13 repelling beads joined by 20 springs

Classical beads a to m move in three dimensions. Each of the springs ab, ae, af, bc, bf, bg, cd, de, ef, eg, gh, gk, hi, hj, hm, ij, ik, jk, kl, lm has the energy r²/2, and each of the 78 pairs of beads adds 1/r², r being their distance. Springs can cross. Enclose the lowest energy E₀.

Bounds are rounded outwards (lower ones down, upper ones up), the best c down, and energies in other dimensions up. Unless stated otherwise, gaps come from the printed bounds, and shares of the gap are rounded so that they add up.

For any w > 0, 1/r² ≥ m(w) − wr²/2 with m = √(2w), and equality at w = 2/r⁴. Giving each pair a weight w leaves Σ m(w) plus a quadratic form in the positions, with the matrix Ω = L − L(w), where L is the springs' graph Laplacian and L(w) that of the weights. So Ω ⪰ 0 proves E₀ ≥ Σ m(w).

Equal weights. The degrees are 3, 4, 2, 2, 4, 3, 4, 4, 3, 3, 4, 2, 2, and det(λ − L) = λ(λ − 4)²(λ² − 7λ + 11)²(λ³ − 7λ² + 9λ − 2)(λ³ − 11λ² + 33λ − 26). Its lowest nonzero root, 0.2813, must cover the eigenvalue 13w of L(w), so w = 0.02163 (rounded down) and E₀ ≥ 16.22.

Paths. There are 20, 26, 16, 16 pairs at graph distances D = 1, 2, 3, 4. Try w = c/D⁴. By Cauchy–Schwarz a pair's r² is at most D times the sum of r² along a shortest path, so it loads each spring there by c/D³, shared equally among such paths. The loads, divided by c, are
bg eg gh gk: 1 + (13/3)/8 + 8/27 + 8/64 = 1.963
bc de hm kl: 1 + 4/8 + 2/27 + 4/64 = 1.6366
ab ae bf ef hi hj ik jk: 1 + (11/6)/8 + 1/27 + 2/64 = 1.2975
cd lm: 1 + 2/8 = 1.25
af ij: 1
Loads up to 1 keep Ω ⪰ 0, so c ≈ 0.5094. The unrounded c gives m ≈ 1.0094, 0.2523, 0.1122, 0.0631 and E₀ ≥ 29.55. Testing Ω directly allows c = 0.5897, for 31.79.

Free weights. E is convex in the Gram matrix of the beads, so its minimum in 12 dimensions is easy to find, and its unrounded distances give the best w, here rounded down.
pairs | D | r | w | m | r in 3D
ab ae bf ef hi hj ik jk | 1 | 1.304 | 0.691 | 1.1756 | 1.31–1.33
af ij | 1 | 1.150 | 1.14 | 1.5100 | 1.10
bc de hm kl | 1 | 1.425 | 0.484 | 0.9839 | 1.43
bg eg gh gk | 1 | 1.557 | 0.34 | 0.8246 | 1.57
cd lm | 1 | 1.299 | 0.702 | 1.1849 | 1.30
ac ad cf df il im jl jm | 2 | 2.165 | 0.0909 | 0.4264 | 1.92–2.52
ag fg gi gj | 2 | 2.145 | 0.0944 | 0.4345 | 1.92–2.49
bd ce hl km | 2 | 1.970 | 0.132 | 0.5138 | 1.96–1.97
be hk | 2 | 1.424 | 0.485 | 0.9849 | 1.40
bh bk eh ek | 2 | 2.947 | 0.0265 | 0.2302 | 2.92–3.02
cg dg gl gm | 2 | 2.533 | 0.0485 | 0.3114 | 2.45
ah ak bi bj ei ej fh fk | 3 | 3.509 | 0.0131 | 0.1619 | 3.00–4.02
bl bm ch ck dh dk el em | 3 | 3.846 | 0.00914 | 0.1352 | 3.49–4.01
ai aj fi fj | 4 | 4.068 | 0.0073 | 0.1208 | 3.59–4.94
al am ci cj di dj fl fm | 4 | 4.373 | 0.00547 | 0.1046 | 3.71–4.71
cl cm dl dm | 4 | 4.713 | 0.00405 | 0.0900 | 4.18–4.88
Ω has the diagonal 0.15, 1.08, 0.414, 0.414, 1.08, 0.15, 2.068, 1.08, 0.15, 0.15, 1.08, 0.414, 0.414, and exact elimination finds only the positive pivots 0.150, 0.443, 0.115, 0.01, 0.01, 0.007, 0.291, 0.307, 0.008, 0.008, 0.004, 0.003. So E₀ ≥ 37.42. Weights of 14 digits (0.03 s) give 37.45, and with the best of 150 descents in 3D,
37.45 ≤ E₀ ≤ 37.75.

Relative to the upper bound, the gap is 57% with equal weights, 22% with paths, 16% with the best c and 0.79% with free weights. The relaxed optimum spans 7 dimensions (numerically), with Σx² = 40.9, 4.02, 3.74, 1.86, 1.86, 0.661, 0.661 along its principal axes. The trial has Σx² = 40.9, 7.00, 5.70. Of the gap, from unrounded values, 1.3% is the quadratic form Ω, and the tangents lose 98.7%, led by the rows of ac (45.2%), ag (20.2%) and ah (11.5%). The best energies found in 1D (62.57) and in 2D (40.37) obey the same bound.